Ground-state bootstrap of an anharmonic well in a magnetic field

A spinless particle of unit mass and charge moves in ℝ³, with ħ = 1, in a uniform field B = 2 along z. H = ½(p − A)² + V, with A = ½B(−y, x, 0) and
  V = 0.25(x² + y² + z²) + 0.5(x² + y² + z²)² + (x²y² + x²z² + y²z²) − 0.5x.
Bound the ground energy E₀ on both sides.

Bounds, including those on V and trial energies, are rounded outwards (lower ones down, upper ones up). Widths and growth factors come from the printed numbers, and keep two significant digits.

Expanded,
  H = 0.5p_x² + 0.5p_y² + 0.5p_z² − xp_y + yp_x + 0.5x⁴ + 2x²y² + 2x²z² + 0.5y⁴ + 2y²z² + 0.5z⁴ + 0.75x² + 0.75y² + 0.25z² − 0.5x.
Means are averaged over the symmetries z → −z; y → −y with complex conjugation. The equations of motion are
  i[H, x] = p_x + y
  i[H, y] = p_y − x
  i[H, z] = p_z
  i[H, p_x] = p_y − 2x³ − 4xy² − 4xz² − 1.5x + 0.5
  i[H, p_y] = −p_x − 4x²y − 2y³ − 4yz² − 1.5y
  i[H, p_z] = −4x²z − 4y²z − 2z³ − 0.5z
and stationarity gives
  O = y: ⟨p_y⟩ − ⟨x⟩ = 0
  O = p_x: ⟨p_y⟩ − 2⟨x³⟩ − 4⟨xy²⟩ − 4⟨xz²⟩ − 1.5⟨x⟩ + 0.5 = 0
  O = xy: ⟨xp_y⟩ + ⟨yp_x⟩ − ⟨x²⟩ + ⟨y²⟩ = 0
  O = xp_x: ⟨p_x²⟩ + ⟨xp_y⟩ + ⟨yp_x⟩ − 2⟨x⁴⟩ − 4⟨x²y²⟩ − 4⟨x²z²⟩ − 1.5⟨x²⟩ + 0.5⟨x⟩ = 0
  O = yp_y: ⟨p_y²⟩ − ⟨xp_y⟩ − ⟨yp_x⟩ − 4⟨x²y²⟩ − 2⟨y⁴⟩ − 4⟨y²z²⟩ − 1.5⟨y²⟩ = 0
No operator lowers the ground energy, so ⟨O†[H, O]⟩ ≥ 0:
  O = x − iy: −⟨xp_y⟩ + ⟨yp_x⟩ + ⟨x²⟩ + ⟨y²⟩ + 1 ≥ 0
  O = p_x + ip_y: −⟨p_x²⟩ − ⟨p_y²⟩ + 2⟨x³p_y⟩ − 4⟨x²yp_x⟩ + 4⟨xy²p_y⟩ + 4⟨xz²p_y⟩ − 2⟨y³p_x⟩ − 4⟨yz²p_x⟩ + 1.5⟨xp_y⟩ − 1.5⟨yp_x⟩ − 0.5⟨p_y⟩ + 5⟨x²⟩ + 5⟨y²⟩ + 4⟨z²⟩ + 1.5 ≥ 0
  O = p_x − ip_y: ⟨p_x²⟩ + ⟨p_y²⟩ − 2⟨x³p_y⟩ + 4⟨x²yp_x⟩ − 4⟨xy²p_y⟩ − 4⟨xz²p_y⟩ + 2⟨y³p_x⟩ + 4⟨yz²p_x⟩ − 1.5⟨xp_y⟩ + 1.5⟨yp_x⟩ + 0.5⟨p_y⟩ + 5⟨x²⟩ + 5⟨y²⟩ + 4⟨z²⟩ + 1.5 ≥ 0
  O = p_x − ix: −⟨p_x²⟩ + ⟨xp_y⟩ − ⟨yp_x⟩ − 2⟨x⁴⟩ − 4⟨x²y²⟩ − 4⟨x²z²⟩ + 1.5⟨x²⟩ + 2⟨y²⟩ + 2⟨z²⟩ + 0.5⟨x⟩ + 1.25 ≥ 0
  O = p_z − iz: −⟨p_z²⟩ − 4⟨x²z²⟩ − 4⟨y²z²⟩ − 2⟨z⁴⟩ + 2⟨x²⟩ + 2⟨y²⟩ + 2.5⟨z²⟩ + 0.75 ≥ 0
Products of x and p are Weyl-ordered.

The lowest Landau level and V ≥ −0.157, which a sum of squares proves, give E₀ ≥ 0.843.

By themselves, squares O†O with O above weight 2 add nothing, since their leading terms can't cancel. They count in the rows that impose both ⟨O†O⟩ ≥ 0 and ⟨O†[H, O]⟩ ≥ 0. The weights are 1 for x, y and z and 2 for each momentum. The table has the least and greatest ⟨H⟩ that the constraints allow, for all O up to a weight, from exactly checked semidefinite duals. The width between them is relative to E₀ − min V ≈ 2.68.

constraints | free moments | lower | upper | width | seconds
squares only | 24 | 2.14 | none | — | 0.03
both, weight 2 | 23 | 2.14 | 3.16 | 0.38 | 0.06
both, weight 3 | 63 | 2.5260 | 2.559 | 0.012 | 0.3
both, weight 4 | 131 | 2.528507 | 2.52882 | 1.2×10⁻⁴ | 4
both, weight 5 | 261 | 2.52852024 | 2.52852061 | 1.4×10⁻⁷ | 49

A trial state with 24 oscillator states a mode gives E₀ ≤ 2.52852031. With constraints left out at weight 3, each bound's distance from the opposite end of the best interval, [2.52852024, 2.52852031], grows by the factor in brackets:

restriction | lower | upper
momenta appear in no product | 2.514 (×5.8) | 3.06 (×17)
no O above weight 2 mixes variables | 2.34 (×75) | 2.85 (×11)
⟨O†[H, O]⟩ ≥ 0 only to weight 2, stationarity kept | 2.14 (×150) | 3.16 (×21)
⟨O†O⟩ only to weight 2 | 2.14 (×150) | 3.15 (×20)

With ⟨H⟩ at most the trial state's energy, the constraints bound other means, beside uncertified values.

mean of | certified at weight 3 | an optimum with squares only
L = xp_y − yp_x | [0.0181, 0.0232] | 0.012
x² + y² | [0.4787, 0.4845] | 0.56
x | [0.1338, 0.1436] | 0.11
x² − y² | [0.0151, 0.0222] | 0.010
(x² + y²)² | [0.438, 0.452] | 0.51

The trial states (x + iy)ᵐ exp(−(x² + y²)/4v − z²/1) have energies
  m = 0: 0.25/v + 0.65625 + 2.5v + 5v² ≤ 2.583 at v = 0.23
  m = 1: 0.5/v − 0.34375 + 5v + 15v² ≤ 3.749 at v = 0.21
At B = 0, weight 3 and a trial state put the ground energy in [2.2832, 2.2865], so the diamagnetic shift is in [0.24202, 0.24533]. In other fields, at weight 3:

B | E₀ | ⟨xp_y − yp_x⟩
1 | [2.346, 2.386] | [0.003, 0.022]
3 | [2.800, 2.827] | [0.029, 0.049]
4 | [3.142, 3.164] | [0.044, 0.064]